Two protons and three neutrons in the 0f7/2 shell with a Gaussian force: bounds on the lowest I = 19/2, T = 1/2 level

Two protons and three neutrons occupy one j = 7/2 orbit, a finite basis of 16 states, as in the simplest model of ⁴⁵Ti on a ⁴⁰Ca core. In MeV,
H = −2 n₀ − 1.07 n₁ − 0.53 n₂ − 0.55 n₃ − 0.28 n₄ − 0.56 n₅ − 0.16 n₆ − 1.15 n₇,
where n_J counts the pairs of angular momentum J = 0, …, 7 (isospin 1 for even J, 0 for odd). The pair energies come, scaled and rounded, from an attraction ∝ exp(−r²/μ²) that acts only in even partial waves, with μ = 0.5 in units of the oscillator length. Bound E, the lowest of the five levels with total spin I = 19/2 and isospin T = 1/2.

Bounds are rounded outwards (lower ones down, upper ones up), and the certificate's collected terms down. Gaps and percentages come from the printed numbers.

⟨H⟩ depends only on the mean n_J ≥ 0, so minimizing it under any conditions that every state obeys bounds E from below. There are 5·4/2 = 10 pairs, so E ≥ 10·(−2) = −20. Written as a sum over pairs, T² fixes Y = n₀ + n₂ + n₄ + n₆ at T(T + 1)/2 + 3·5·3/8 = 6. Likewise I² fixes X = 2 n₁ + 6 n₂ + 12 n₃ + 20 n₄ + 30 n₅ + 42 n₆ + 56 n₇ at I(I + 1) + 5·3·j(j + 1) = 399/4 + 945/4 = 336. These sum rules give −11.70, at n₀ = 10/3, n₆ = 8/3 and n₇ = 4.

The square of the rank-k multipole operator (k = 2, …, 7) can't be negative. Recoupled into pairs, it is G_k = 5 + 2 Σ R_k(J) n_J ≥ 0, with R_k(J) = −8(−1)^J{7/2 7/2 J; 7/2 7/2 k} (a 6j symbol). The isovector one (k ≥ 1) is G′_k = 15 + 2 (Σ_(J even) − 3 Σ_(J odd)) R_k(J) n_J ≥ 0. The SO(5) quasi-spin Casimir gives n₀ = [(5 − v)(17 − v)/4 + t(t + 1) − 3/4]/8 at seniority v and reduced isospin t. State counting allows (v, t) = (3, 1/2) and (5, 1/2), with n₀ = 7/8 and 0, so n₀ ≤ 7/8.

Of these 14 inequalities the minimum violates five. Each step imposes the violated one that raises the bound most. Only the closest runners-up are named, and bounds come from the unrounded minima.
1. Imposing n₀ ≤ 7/8 gives E ≥ −8.24, at n₀ = 7/8, n₂ ≈ 2.87, n₆ ≈ 2.26 and n₇ = 4. In its place, G′₁ (which was −8.6) would give −10.17, G₇ (which was −1.7) would give −10.70 and G₃ (which was −2.7) would give −10.75.
2. G′₁ = 15 − (126 n₀ − 354 n₁ + 102 n₂ − 234 n₃ + 46 n₄ − 18 n₅ − 42 n₆ + 294 n₇)/63 is −8.56 there. Imposing G′₁ ≥ 0 gives E ≥ −7.84, at n₀ = 7/8, n₁ ≈ 0.624, n₂ ≈ 1.93, n₆ ≈ 3.19 and n₇ ≈ 3.38.
Now all 14 hold. For a certificate, subtract the conditions with rounded multipliers, collect terms, and give all 10 pairs the lowest coefficient:
H ≥ H − 1.41 (7/8 − n₀) − 0.0463 G′₁ − 0.846 (Y − 6) − 0.00734 (X − 336)
≥ 5.6139 − 1.3434 n₀ − 1.3449 n₁ − 1.3451 n₂ − 0.8101 n₃ − 1.2390 n₄ − 0.7935 n₅ − 1.3452 n₆ − 1.3450 n₇
≥ 5.6139 − 10·1.3452 ≥ −7.84.
Leaving out one group at a time, the linear program falls to −9.04 without seniority and to −8.24 without the G′_k, and can spare the even-rank G_k or the odd-rank G_k.

Trial states in this sector bound E from above. One of greatest G₂, with n_J ≈ 0.72, 0.28, 0.82, 0.42, 1.35, 0.66, 3.11, 2.64, gives E ≤ −6.67. The best I = 19/2, T = 1/2 vector in 16 determinants (9 ms), with n_J ≈ 0.83, 0.26, 0.69, 0.38, 1.29, 0.82, 3.18, 2.55, gives E ≤ −6.77. The best vector's excess of 1.07 MeV over −7.84 comes from the certificate's terms (multiplier times value in the unrounded state), led by 0.5517·0.819 for n₅ (42%), 0.0463·4.58 for G′₁ (20%), 0.5351·0.378 for n₃ (19%), 0.1062·1.29 for n₄ (13%) and 1.41·0.0426 for (7/8 − n₀) (6%).

For O of the form a†a†a† (T1) or a†a†a (T2), the three-body terms of O†O + OO† ≥ 0 cancel, which leaves 37 matrix conditions on the n_J, of size ≤ 8. Step 2 violates eight, above all T2 at rank 1/2 and isospin 1/2. That one implies −93 n₀ − 65 n₁ + 11 n₂ + 115 n₃ + 141 n₄ + 15 n₅ − 65 n₆ + 58 n₇ ≥ 0, where step 2 has −112, and this cut alone gives −7.77. With all 37, a minimum (uncertified) has n_J ≈ 0.88, 0.59, 1.02, 0.09, 0.96, 0.38, 3.15, 2.95.
conditions | E ≥ | gap | time
sum rules | −11.70 | 352% | <1 ms
linear program | −7.84 | 76% | 2 ms
+ T1 | −7.84 | 76% | 30 ms
+ T2 | −7.35 | 41% | 70 ms
Gaps to the upper bound are shares of the 1.40 MeV of binding below −5.37, the mean energy of all T = 1/2 states. So −7.35 ≤ E ≤ −6.77 MeV, with the lower bound from the T2 row, whose own certificate isn't printed.

Adding ⟨H⟩ ≤ −6.77 and extremizing each n_J encloses its mean in the true lowest state.
J | linear program | + T1, T2
0 | 0.11 to 0.88 | 0.44 to 0.88
1 | 0.00 to 1.41 | 0.00 to 0.80
2 | 0.00 to 2.82 | 0.08 to 1.90
3 | 0.00 to 1.39 | 0.00 to 1.15
4 | 0.00 to 4.00 | 0.33 to 2.53
5 | 0.00 to 1.71 | 0.02 to 1.48
6 | 1.56 to 4.34 | 2.45 to 3.69
7 | 2.18 to 3.38 | 2.33 to 2.99
An average state of this isospin has n₀ = 3/14, so the lowest one has at least 2.0 times as many J = 0 pairs.